Building the Kantorovich potential of five electrons on 11 sites of a square lattice

A finite lattice model has five electrons, at most one per site. The sites are A (1,0), B (0,1), C (1,1), D (2,1), E (0,2), F (1,2), G (2,2), H (3,2), J (0,3), K (1,3), L (2,3):

    A
  B C D
  E F G H
  J K L

The Coulomb pair energy 60/r is rounded to w = 60, 42, 30, 27, 21, 20, 19 at squared distances r² = 1, 2, 4, 5, 8, 9, 10. The mean occupations are ρ = A 0.3, B 0.5, C 0.35, D 0.65, E 0.6, F 0.35, G 0.8, H 0.5, J 0.3, K 0.3, L 0.35. A plan is a mixture of configurations (lists of occupied sites) with these means, and V is the least mean repulsion of any plan. No quantum state with these occupations has less.

The pair energies are
   B  C  D  E  F  G  H  J  K  L
A 42 60 42 27 30 27 21 19 20 19
B    60 30 60 42 27 19 30 27 21
C       60 42 60 42 27 27 30 27
D          27 42 60 42 21 27 30
E             60 30 20 60 42 27
F                60 30 42 60 42
G                   60 27 42 60
H                      19 27 42
J                         60 30
K                            60

Given any potential u on the sites, call a configuration's repulsion minus its sum of u its net energy. If c is the lowest of the 462 net energies, averaging gives V ≥ c + Σ u_i ρ_i. Start from u = 0. The lowest configuration is ABHJL, so V ≥ c = 42 + 21 + 19 + 19 + 19 + 30 + 21 + 19 + 42 + 30 = 262.

If every lowest configuration has at most k electrons in a set S, but ρ(S) > k, raising u on S by δ gains δ(ρ(S) − k), until a fuller configuration ties. Each step scans many sets for an S with a large gain. It lists the configurations that are lowest, then one that ties with them soonest and its present net energy. A site written twice counts double, and is raised by 2δ.
1. S = BCDEFG has ρ = 3.25 but gets 1 from ABHJL. ABDJL has 2 there, at 284, so δ = 22. Now u = (0, 22, 22, 22, 22, 22, 22, 0, 0, 0, 0), c = 240, V ≥ 311.5.
2. S = CFGKL has ρ = 2.15 but gets 1 from ABDJL, ABHJL, BDHJL. ABGJL has 2 there, at 302 − 22 − 22 = 258, so δ = 18. Now u = (0, 22, 40, 22, 22, 40, 40, 0, 0, 18, 18), c = 222, V ≥ 332.2.
3. S = CDEG has ρ = 2.4 but gets at most 1 from ABDJL, ABGJL, ABHJL, BCHJL, BDHJL. BCGJL has 2 there, at 351 − 22 − 40 − 40 − 18 = 231, so δ = 9. Now u = (0, 22, 49, 31, 31, 40, 49, 0, 0, 18, 18), c = 213, V ≥ 344.8.
4. S = FG has ρ = 1.15 but gets at most 1 from ABDJL, ABGJL, BCGJL, BCHJL, BDHJL. ABFGJ has 2 there, at 346 − 22 − 40 − 49 = 235, so δ = 22. Now u = (0, 22, 49, 31, 31, 62, 71, 0, 0, 18, 18), c = 191, V ≥ 348.1.
5. S = BDEFHL has ρ = 2.95 but gets 2 from ABFGJ, ABGJL, BCGJL. BDFJL has 4 there, at 330 − 22 − 31 − 62 − 18 = 197, so δ = 6/2 = 3. Now u = (0, 25, 49, 34, 34, 65, 71, 3, 0, 18, 21), c = 185, V ≥ 350.95.
6. S = DEH has ρ = 1.75 but gets at most 1 from ABFGJ, ABGJL, BCGJL, BDFJL, BDGJL. ADEGK has 2 there, at 344 − 34 − 34 − 71 − 18 = 187, so δ = 2. Now u = (0, 25, 49, 36, 36, 65, 71, 5, 0, 18, 21), c = 183, V ≥ 352.45.
7. S = ABCDH has ρ = 2.3 but gets 2 from ADEGK, BDEGL, BDFJL, BDGJL, CEGHK. BDFHJ has 3 there, at 317 − 25 − 36 − 65 − 5 = 186, so δ = 3. Now u = (3, 28, 52, 39, 36, 65, 71, 8, 0, 18, 21), c = 177, V ≥ 353.35.
8. S = ABCFG has ρ = 2.3 but gets 2 from ADEGK, BDEGL, BDFHJ, BDFJL, BDGJL, CEGHK. ABFGJ has 4 there, at 346 − 3 − 28 − 65 − 71 = 179, so δ = 2/2 = 1. Now u = (4, 29, 53, 39, 36, 66, 72, 8, 0, 18, 21), c = 175, V ≥ 353.65.
9. S = ABCDEFGH has ρ = 4.05 but gets at most 4 from ABFGJ, ACEGL, ADEGK, BDEGL, BDFGJ, BDFHJ, BDFJL, BDGJL, CEGHK. ABFGH has 5 there, at 358 − 4 − 29 − 66 − 72 − 8 = 179, so δ = 4. Now u = (8, 33, 57, 43, 40, 70, 76, 12, 0, 18, 21), c = 159, V ≥ 353.85.
10. S = ABCDGHJKL has ρ = 4.05 but gets at most 4 from ABFGH, ABFGJ, ACEGL, ADEGK, AEFGH, BDEGL, BDFGJ, BDFHJ, CEGHK. BCGHJ has 5 there, at 338 − 33 − 57 − 76 − 12 = 160, so δ = 1. Now u = (9, 34, 58, 44, 40, 70, 77, 13, 1, 19, 22), c = 155, V ≥ 353.9.
11. S = ACDDFGGHHJKLL has ρ = 6.2 but gets at most 6 from ABFGH, ABFGJ, ACEGL, ADEGK, BCGHJ, BDEGL, BDFGJ, BDFHJ, CEGHK. ADEGL has 7 there, at 349 − 9 − 44 − 40 − 77 − 22 = 157, so δ = 2. Now u = (11, 34, 60, 48, 40, 72, 81, 17, 3, 21, 26), c = 143, V ≥ 354.3.
12. S = ABCCDDEFGH has ρ = 5.05 but gets 5 from ABFGH, ACEGL, ADEGK, ADEGL, BCGHJ, BDEGL, BDFGJ, BDFHJ, BDFHL, CEGHK. ACEGH has 6 there, at 356 − 11 − 60 − 40 − 81 − 17 = 147, so δ = 4. Now u = (15, 38, 68, 56, 44, 76, 85, 21, 3, 21, 26), c = 123, V ≥ 354.5.

The lowest configurations can now be mixed into ρ, and such a plan attains the bound:
probability | configuration | repulsion | sum of u
0.2 | CEGHK | 42 + 42 + 27 + 30 + 30 + 20 + 42 + 60 + 42 + 27 = 362 | 239
0.15 | BDFGJ | 30 + 42 + 27 + 30 + 42 + 60 + 21 + 60 + 42 + 27 = 381 | 258
0.1 | ADEGK | 42 + 27 + 27 + 20 + 27 + 60 + 27 + 30 + 42 + 42 = 344 | 221
0.1 | ADEGL | 42 + 27 + 27 + 19 + 27 + 60 + 30 + 30 + 27 + 60 = 349 | 226
0.1 | BDEGL | 30 + 60 + 27 + 21 + 27 + 60 + 30 + 30 + 27 + 60 = 372 | 249
0.1 | BDFHJ | 30 + 42 + 19 + 30 + 42 + 42 + 21 + 30 + 42 + 19 = 317 | 194
0.1 | BDFHL | 30 + 42 + 19 + 21 + 42 + 42 + 30 + 30 + 42 + 42 = 340 | 217
0.05 | ACEGH | 60 + 27 + 27 + 21 + 42 + 42 + 27 + 30 + 20 + 60 = 356 | 233
0.05 | ACEGL | 60 + 27 + 27 + 19 + 42 + 42 + 27 + 30 + 27 + 60 = 361 | 238
0.05 | BCGHJ | 60 + 27 + 19 + 30 + 42 + 27 + 27 + 60 + 27 + 19 = 338 | 215
Hence V = 0.2·362 + 0.15·381 + 0.1·344 + 0.1·349 + 0.1·372 + 0.1·317 + 0.1·340 + 0.05·356 + 0.05·361 + 0.05·338 = 354.5, which is 80.92 below the mean field, Σ_{i<j} w_ij ρ_i ρ_j ≈ 435.42. Relative to that 80.92, the gap was 114% initially, 12% after step 3, 2.5% after step 6, 0.80% after step 9 and 0.25% after step 11.

Since c doesn't depend on ρ, the same u is a tangent bound for every other density:
charge moved | tangent bound | exact | an optimal plan
0.1 from A to C | 354.5 + 0.1·53 = 359.8 | 360.1 | 0.2 CEGHK + 0.15 BDFGJ + 0.1 ADEGK + 0.1 BDEGL + 0.1 BDFHJ + 0.1 BDFHL + 0.1 CDEGL + 0.05 ACEGH + 0.05 ACEGL + 0.05 BCGHJ
0.3 from E to A | 354.5 − 0.3·29 = 345.8 | 349.4 | 0.2 BDFHL + 0.15 ADEGK + 0.1 ABDGK + 0.1 ACGHJ + 0.1 ADFGJ + 0.1 BCGHJ + 0.05 ABFGH + 0.05 ACEGL + 0.05 ADEGL + 0.05 BCGHK + 0.05 CDEGL
0.45 from G to F | 354.5 − 0.45·9 = 350.45 | 357.75 | 0.2 BDFHJ + 0.15 ACEGK + 0.15 ADEFL + 0.1 BDEFL + 0.1 BDFGJ + 0.1 BDFHK + 0.1 CEFHL + 0.05 CEFGH + 0.05 CEGHK
0.6 from G to K | 354.5 − 0.6·64 = 316.1 | 341.75 | 0.15 AEFHK + 0.15 CDEKL + 0.1 ADEKL + 0.1 BCGJK + 0.1 BDEHK + 0.1 BDFHK + 0.1 BDFJL + 0.1 BDHJK + 0.05 ACEGK + 0.05 CEGHK